Error bounds on the S–N midpoint density in cyclic S₂N₂

S₂N₂ is a rhombus with S on the y axis and N on the z axis. It has S–N = 1.67 Å and ∠NSN = 90°. Ĥ is the Coulomb Hamiltonian of 18 electrons (28 more are frozen) in 12 orbitals: 4b₂u² 6ag² 2b₃g² 7ag² 2b₃u² 5b₂u² 4b₁u² 2b₁g² 1b₂g² of Hartree–Fock (RHF) in cc-pVDZ, and the lowest 3 of the 5 virtual combinations closest to the STO-3G space. Its rounded integrals define a finite-basis problem, not the continuum one. Energies are in mEh, with totals counted from E(RHF) = −903.806 Eh. The Fock levels are 4b₂u −997 (80% on S), 6ag −724 (65% on S), 2b₃g −656 (54% on N), 7ag −619 (64% on N), 2b₃u −617 (57% on S), 5b₂u −469 (70% on S), 4b₁u −448 (91% on N), 2b₁g −388 (100% on S), 1b₂g −387 (100% on N), 3b₃u 87 (57% on N), 5b₁u 224 (71% on S) and 6b₂u 355 (51% on S). Percentages are uncertified weights of orbitals on sets of like atoms and, below, of vectors in excitations i → a of the RHF determinant (only the largest are listed).

ψ is the lowest of 2082 ¹Ag states (in D₂h), and A is the S–N midpoint density, the density of all electrons halfway between those nuclei, averaged over the 4 such bonds (in a₀⁻³). Operators are projected on these states. Enclose ⟨A⟩ in ψ from the means E, a and standard deviations σ, Δ of Ĥ, A in trial states φ: the normalized Møller–Plesset wavefunctions through a given order. A sharp floor under the second level may be used. Bounds are rounded outwards. Widths are taken from the printed bounds; other table entries, intermediate steps and diagnostics use unrounded values.

As an exception, ratios quoted in the text come from the printed numbers. Bounds on sin θ are rounded up, and the worst-case cos θ down.

The one-electron matrix of A has the rounded eigenvalues 0 (×8), 0.0058, 0.0141, 0.0246, 0.0354, and the frozen electrons add 0.0854. Filling the unrounded ones from either end with 9 pairs gives A₋ = 0.096 ≤ A ≤ A₊ = 0.246. Shell by shell, RHF gives 0.08540 (frozen electrons) + 2×0.01708 (4b₂u) + 2×0.02459 (2b₃g) + 2×0.00577 (7ag) + 2×0.01482 (5b₂u) + 2×0.01331 (4b₁u) ≈ 0.2365. The determinant's Δ² = 2×0.00777² (4b₂u → 6b₂u) + 2×0.00724² (5b₂u → 6b₂u) + 2×0.00316² (4b₁u → 5b₁u) ≈ 0.0157², and its σ² = 321² is 19% 2b₃g 1b₂g → 3b₃u 6b₂u, 16% 1b₂g² → 3b₃u² and 8.1% 2b₃g 2b₁g → 3b₃u 5b₁u. The second ¹Ag level (41% 4b₁u → 5b₁u), rounded down, is β = 219. A verified Cholesky factorization of Ĥ − β plus a rank-one term proves that only ψ lies below it (this step needs the whole matrix, and is not timed below).

Write ψ = φ cos θ + χ sin θ, with χ ⊥ φ. Any admixture of levels above β adds to the spread of φ's energy, so (Temple, Eckart) tan θ ≤ σ/(β − E), which for order 1 is 116.1/(219 + 81.3): at worst, sin θ = 0.361 and cos θ = 0.9325. If B ⪰ 0 has mean b in φ, Cauchy–Schwarz gives ⟨B⟩ ≥ ⟨ψ|B|φ⟩²/b ≥ (b cos θ − Δ sin θ)²/b for a positive bracket (Weinhold). Here a = 0.2359 and Δ = 0.01553. For B = A − 0.096 the bracket is 0.1399×0.9325 − 0.01553×0.361 = 0.1249, so ⟨A⟩ ≥ 0.096 + 0.1249²/0.1399 ≈ 0.207. For B = 0.246 − A the bracket is 0.0101×0.9325 − 0.01553×0.361 = 0.0038, so ⟨A⟩ ≤ 0.246 − 0.0038²/0.0101 ≈ 0.245.

The same steps for each trial state, with the milliseconds taken to find it, give:
φ | dimension | ms | E | σ | a | Δ | sin θ ≤ | lower | upper
RHF | 1 | <0.1 | 0.0 | 321 | 0.2365 | 0.0157 | 0.826 | 0.127 | A₊
order 1 | 66 | 7 | −81.3 | 116 | 0.2359 | 0.0155 | 0.361 | 0.207 | 0.245
order 2 | 1014 | 11 | −90.1 | 42.1 | 0.2360 | 0.0154 | 0.135 | 0.229 | 0.240
order 3 | 2082 | 18 | −91.5 | 18.5 | 0.2359 | 0.0155 | 0.0595 | 0.2335 | 0.2377
order 4 | 2082 | 22 | −91.8 | 8.78 | 0.2358 | 0.0155 | 0.0283 | 0.2348 | 0.2368
order 6 | 2082 | 33 | −91.9 | 2.13 | 0.23576 | 0.0156 | 0.00686 | 0.23554 | 0.23598
order 8 | 2082 | 42 | −91.9 | 0.518 | 0.23574 | 0.0156 | 0.00167 | 0.23569 | 0.23580

The RHF value, 0.236534, is first excluded by order 6, and order 8 proves that correlation in this space lowers ⟨A⟩ by 0.00073 to 0.00085 a₀⁻³. The width at order 8 is 14% of 0.000798, the distance from RHF's 0.236534 to the uncertified true 0.235736.

Diagonalization (uncertified) gives E₀ = −91.94 and ⟨A⟩ = 0.235736, and locates the slack. For some of the trial states, the table compares the bound on sin θ that an exact E₀ would allow with the true value, and then shows what the error χ is made of and how much it changes ⟨A⟩:
φ | E − E₀ | Eckart's √((E − E₀)/(β − E₀)) | true sin θ | χ | unsigned cosine of χ and (A − a)φ | linear term, sin 2θ ⟨χ, Aφ⟩ | ⟨A⟩ − a
order 1 | 11 | 0.19 | 0.12 | 57% doubles | 0.0046 | −1.7×10⁻⁵ | −0.00020
order 2 | 1.8 | 0.076 | 0.055 | 60% doubles | 0.15 | −0.00026 | −0.00029
order 3 | 0.40 | 0.036 | 0.028 | 56% doubles | 0.19 | −0.00017 | −0.00017
order 4 | 0.099 | 0.018 | 0.014 | 56% doubles | 0.23 | −0.00010 | −0.00010
order 6 | 0.0061 | 0.0045 | 0.0035 | 54% doubles | 0.25 | −2.8×10⁻⁵ | −2.8×10⁻⁵

At order 2, the bound on sin θ is 2.5 times the truth: it allows for an error only 311 above E₀, while the root-mean-square excitation is 765. For order 2, (A − a)φ is 81% singles and χ mainly doubles, and taking the two as parallel overstates the linear term 6.7-fold.

With order 8's sin θ ≤ 0.00167, other observables are bounded too:
observable | range | RHF | a | Δ | lower | upper
occupation of 3b₃u, the number of electrons in that orbital | [0, 2] | 0 | 0.1419 | 0.485 | 0.1403 | 0.1436
quadrupole moment Θ_xx, ½Σq(3x² − r²) over all charges q, about the centre of nuclear charge (in ea₀²) | [−13, 11] | −0.292 | −0.294 | 2.10 | −0.302 | −0.287

Varying S–N, with new orbitals, order 8 gives:
S–N | β − E | σ | sin θ ≤ | range | a | Δ | lower | upper
1.50 Å | 415 | 0.208 | 0.000502 | [0.139, 0.331] | 0.317122 | 0.0224 | 0.317099 | 0.317145
1.67 Å | 311 | 0.518 | 0.00167 | [0.096, 0.246] | 0.23574 | 0.0156 | 0.23569 | 0.23580
1.80 Å | 240 | 1.09 | 0.00455 | [0.072, 0.193] | 0.18570 | 0.0120 | 0.18559 | 0.18582
2.00 Å | 161 | 4.90 | 0.0305 | [0.046, 0.1319] | 0.1265 | 0.00847 | 0.1259 | 0.1271

So ⟨A⟩ falls at each step from 1.50 Å to 2.00 Å.